An exotic atom with one τ⁻, two p̄ and one μ⁻ around a charge 8

One τ⁻, two p̄ and one μ⁻, with masses rounded to 17, 9 and 1, move in the continuum around a fixed point charge, with Coulomb forces alone: H = Σ (pᵢ²/(2mᵢ) − 8/rᵢ) + Σ 1/rᵢⱼ. The p̄ are spin-½ fermions. Bound the lowest energy E.

Final and intermediate bounds are rounded outwards (lower ones down, upper ones up). Gaps come from the printed bounds.

1. No repulsion. The 1s orbitals have exponents 136, 72 and 8 and energies −544, −288 and −32, so E ≥ −544 − 2·288 − 32 = −1152.

2. Pair projections. By Cauchy–Schwarz, 1/rᵢⱼ is at least 1/⟨rᵢⱼ⟩ times the projector on both being in 1s. For 1s exponents a and b, ⟨r⟩ = 3/(2a) + 3/(2b) − (3a² + 7ab + 3b²)/(2(a + b)³). With lengths in units of 1/8:
τ⁻p̄: ⟨r⟩ = 3/34 + 3/18 − (3·17² + 7·17·9 + 3·9²)/(2·26³) ≤ 0.1929, and 8/0.1929 ≥ 41.47
τ⁻μ⁻: ⟨r⟩ = 3/34 + 3/2 − (3·17² + 7·17 + 3·1²)/(2·18³) ≤ 1.504, and 8/1.504 ≥ 5.31
p̄p̄: ⟨r⟩ = 35/(16·9) ≤ 0.2431, and 8/0.2431 ≥ 32.90
p̄μ⁻: ⟨r⟩ = 3/18 + 3/2 − (3·9² + 7·9 + 3·1²)/(2·10³) ≤ 1.513, and 8/1.513 ≥ 5.28
Leaving 1s costs at least 408 for τ⁻, 216 for p̄ and 24 for μ⁻. The projectors commute, so it's enough to list the extra energy by how many of each species stay in 1s:
(1, 2, 1): 2·41.47 + 5.31 + 32.90 + 2·5.28 = 131.71
(1, 2, 0): 24 + 2·41.47 + 32.90 = 139.84
(1, 1, 1): 216 + 41.47 + 5.31 + 5.28 = 268.06
(0, 2, 1): 408 + 32.90 + 2·5.28 = 451.46
In all other cases the excitations alone cost more than the first row. The least is at (1, 2, 1), so E ≥ −1152 + 131.71 ≥ −1020.3.

3. A trial state. The orbital e^(−ar) has ⟨p²⟩ = a² and ⟨1/r⟩ = a, and repels e^(−br) by ab(a² + 3ab + b²)/(a + b)³. Use e^(−132r) for τ⁻, e^(−64r) for p̄ and e^(−5r) for μ⁻, with opposite spins for the two p̄.
τ⁻: 132²/34 − 8·132 ≤ −543.5
p̄: 64²/18 − 8·64 ≤ −284.4
μ⁻: 5²/2 − 8·5 = −27.5
τ⁻p̄: ⟨1/r⟩ = 132·64·(132² + 3·132·64 + 64²)/196³ ≤ 52.59
τ⁻μ⁻: ⟨1/r⟩ = 132·5·(132² + 3·132·5 + 5²)/137³ ≤ 4.99
p̄p̄: ⟨1/r⟩ = 5·64/8 = 40
p̄μ⁻: ⟨1/r⟩ = 64·5·(64² + 3·64·5 + 5²)/69³ ≤ 4.95
E ≤ −543.5 − 2·284.4 − 27.5 + 2·52.59 + 4.99 + 40 + 2·4.95 ≤ −979.7.

Result: −1020.3 ≤ E ≤ −979.7. The gap is 23.6% of the trial energy's rise above step 1, 172.3. The trial orbitals correspond to charges of about 7.76 for τ⁻, 7.11 for p̄ and 5.00 for μ⁻.

Second case. One τ⁻, two p̄ and one μ⁻, with masses rounded to 17, 9 and 1, move in the continuum around a fixed point charge, with Coulomb forces alone: H = Σ (pᵢ²/(2mᵢ) − 10/rᵢ) + Σ 1/rᵢⱼ.

1. No repulsion. The 1s orbitals have exponents 170, 90 and 10 and energies −850, −450 and −50, so E ≥ −850 − 2·450 − 50 = −1800.

2. Pair projections. With lengths in units of 1/10:
τ⁻p̄: ⟨r⟩ = 3/34 + 3/18 − (3·17² + 7·17·9 + 3·9²)/(2·26³) ≤ 0.1929, and 10/0.1929 ≥ 51.84
τ⁻μ⁻: ⟨r⟩ = 3/34 + 3/2 − (3·17² + 7·17 + 3·1²)/(2·18³) ≤ 1.504, and 10/1.504 ≥ 6.64
p̄p̄: ⟨r⟩ = 35/(16·9) ≤ 0.2431, and 10/0.2431 ≥ 41.13
p̄μ⁻: ⟨r⟩ = 3/18 + 3/2 − (3·9² + 7·9 + 3·1²)/(2·10³) ≤ 1.513, and 10/1.513 ≥ 6.60
Leaving 1s costs at least 637.5 for τ⁻, 337.5 for p̄ and 37.5 for μ⁻.
(1, 2, 1): 2·51.84 + 6.64 + 41.13 + 2·6.60 = 164.65
(1, 2, 0): 37.5 + 2·51.84 + 41.13 = 182.31
(1, 1, 1): 337.5 + 51.84 + 6.64 + 6.60 = 402.58
(0, 2, 1): 637.5 + 41.13 + 2·6.60 = 691.83
In all other cases the excitations alone cost more than the first row. The least is at (1, 2, 1), so E ≥ −1800 + 164.65 ≥ −1635.4.

3. A trial state. Use e^(−166r) for τ⁻, e^(−80r) for p̄ and e^(−7r) for μ⁻, with opposite spins for the two p̄.
τ⁻: 166²/34 − 10·166 ≤ −849.5
p̄: 80²/18 − 10·80 ≤ −444.4
μ⁻: 7²/2 − 10·7 = −45.5
τ⁻p̄: ⟨1/r⟩ = 166·80·(166² + 3·166·80 + 80²)/246³ ≤ 65.84
τ⁻μ⁻: ⟨1/r⟩ = 166·7·(166² + 3·166·7 + 7²)/173³ ≤ 6.98
p̄p̄: ⟨1/r⟩ = 5·80/8 = 50
p̄μ⁻: ⟨1/r⟩ = 80·7·(80² + 3·80·7 + 7²)/87³ ≤ 6.92
E ≤ −849.5 − 2·444.4 − 45.5 + 2·65.84 + 6.98 + 50 + 2·6.92 = −1581.3.

Result: −1635.4 ≤ E ≤ −1581.3. The gap is 24.7% of the trial energy's rise above step 1, 218.7. The trial orbitals correspond to charges of about 9.76 for τ⁻, 8.89 for p̄ and 7.00 for μ⁻.

Third case. One τ⁻, two p̄ and one μ⁻, with masses rounded to 17, 9 and 1, move in the continuum around a fixed point charge, with Coulomb forces alone: H = Σ (pᵢ²/(2mᵢ) − 12/rᵢ) + Σ 1/rᵢⱼ.

1. No repulsion. The 1s orbitals have exponents 204, 108 and 12 and energies −1224, −648 and −72, so E ≥ −1224 − 2·648 − 72 = −2592.

2. Pair projections. With lengths in units of 1/12:
τ⁻p̄: ⟨r⟩ = 3/34 + 3/18 − (3·17² + 7·17·9 + 3·9²)/(2·26³) ≤ 0.1929, and 12/0.1929 ≥ 62.20
τ⁻μ⁻: ⟨r⟩ = 3/34 + 3/2 − (3·17² + 7·17 + 3·1²)/(2·18³) ≤ 1.504, and 12/1.504 ≥ 7.97
p̄p̄: ⟨r⟩ = 35/(16·9) ≤ 0.2431, and 12/0.2431 ≥ 49.36
p̄μ⁻: ⟨r⟩ = 3/18 + 3/2 − (3·9² + 7·9 + 3·1²)/(2·10³) ≤ 1.513, and 12/1.513 ≥ 7.93
Leaving 1s costs at least 918 for τ⁻, 486 for p̄ and 54 for μ⁻.
(1, 2, 1): 2·62.20 + 7.97 + 49.36 + 2·7.93 = 197.59
(1, 2, 0): 54 + 2·62.20 + 49.36 = 227.76
(1, 1, 1): 486 + 62.20 + 7.97 + 7.93 = 564.1
(0, 2, 1): 918 + 49.36 + 2·7.93 = 983.22
In all other cases the excitations alone cost more than the first row. The least is at (1, 2, 1), so E ≥ −2592 + 197.59 ≥ −2394.5.

3. A trial state. Use e^(−200r) for τ⁻, e^(−100r) for p̄ and e^(−9r) for μ⁻, with opposite spins for the two p̄.
τ⁻: 200²/34 − 12·200 ≤ −1223.5
p̄: 100²/18 − 12·100 ≤ −644.4
μ⁻: 9²/2 − 12·9 = −67.5
τ⁻p̄: ⟨1/r⟩ = 200·100·(200² + 3·200·100 + 100²)/300³ ≤ 81.49
τ⁻μ⁻: ⟨1/r⟩ = 200·9·(200² + 3·200·9 + 9²)/209³ ≤ 8.97
p̄p̄: ⟨1/r⟩ = 5·100/8 = 62.5
p̄μ⁻: ⟨1/r⟩ = 100·9·(100² + 3·100·9 + 9²)/109³ ≤ 8.89
E ≤ −1223.5 − 2·644.4 − 67.5 + 2·81.49 + 8.97 + 62.5 + 2·8.89 ≤ −2327.5.

Result: −2394.5 ≤ E ≤ −2327.5. The gap is 25.3% of the trial energy's rise above step 1, 264.5. The trial orbitals correspond to charges of about 11.8 for τ⁻, 11.1 for p̄ and 9.00 for μ⁻.